Frustrating spins 1 on a ring of 5

All 5 sites have spin s = 1. H = Σ J Sᵢ·Sⱼ over 5 bonds:
J = 4 on 2–3, 3–4
J = −1 on 1–2, 4–5
J = x on 1–5
As x rises from 0, bound the first point x* at which the ground state's total spin changes.

Bounds are rounded outwards (lower ones down, upper ones up), and the intercepts and slopes of the states' lines are rounded up. Percentages come from the printed bounds.

Write H = A + xB. For x ≤ 0, Lieb–Mattis applies to the sublattices {1,2,4,5} and {3}, of spins 4×1 = 4 and 1, so S = 3. Let E be the lowest energy with S = 3, and F that of the other 5 sectors. Certified diagonalization (<0.1 s) gives, at x = 0:
S | multiplets | energy ≥ | slope ⟨B⟩ ≤
0 | 6 | −11.228 | −1.190
1 | 15 | −12.284 | −1.918
2 | 15 | −12.962 | −0.932
3 | 10 | −13.595 | 1.000
4 | 4 | −5.709 | 1.001
5 | 1 | 5.999 | 1.001

Split B into solvable pieces:
  S₁·S₅ ≥ −1×(1 + 1) = −2
So B ≥ −2. By Weyl, F ≥ −12.962 − 2x while E's state at x = 0 gives E ≤ −13.594 + 1x, so x* ≥ 0.632/3 ≥ 0.210.

E and F are concave, so they lie above their chords and below their states' lines ⟨A⟩ + x⟨B⟩. The spin holds while one of E's lines is under F's chords, and has changed once one of F's lines is under E's chords. A coarse scan first finds the spin changed at x = 0.5, so start there.
x = 0.5: E ≥ −13.095 with line −13.594 + 1x, and F ≥ −13.433 (S = 2) with line −12.956 − 0.952x.
  −13.594 + 1x minus F's chord is −0.632 at 0 and 0.339 at 0.5, so x* ≥ 0.5×0.632/0.971 ≥ 0.3254.
  −12.956 − 0.952x minus E's chord is 0.639 at 0 and −0.337 at 0.5, so x* ≤ 0.5×0.639/0.976 ≤ 0.3274.
x = 0.326: E ≥ −13.2686 with line −13.5945 + 1x, and F ≥ −13.2676 (S = 2) with line −12.9588 − 0.947x.
  [0, 0.326] is safe: at worst, at 0.326, −13.2685 < −13.2676.
  −13.5945 + 1x minus F's chord is −0.0009 at 0.326 and 0.3385 at 0.5, so x* ≥ 0.326 + 0.174×0.0009/0.3394 ≥ 0.3264.
  −12.9588 − 0.947x minus E's chord is 0.001078 at 0.326 and −0.3373 at 0.5, so x* ≤ 0.326 + 0.174×0.001078/0.338378 ≤ 0.3266.

So 0.3264 ≤ x* ≤ 0.3266. The width is 0.061% of the lower end, and Weyl's bound reached 64% of that end. To first order in x, S = 2 would cross at (−12.962 + 13.595)/(1 + 0.932) ≈ 0.328. Classical spins start to cant near 0.400. Further diagonalization finds a ground state with S = 2 at x = 0.328 and 0.5; S = 1 at x = 1, 1.5, 2, 3, 5 and 10.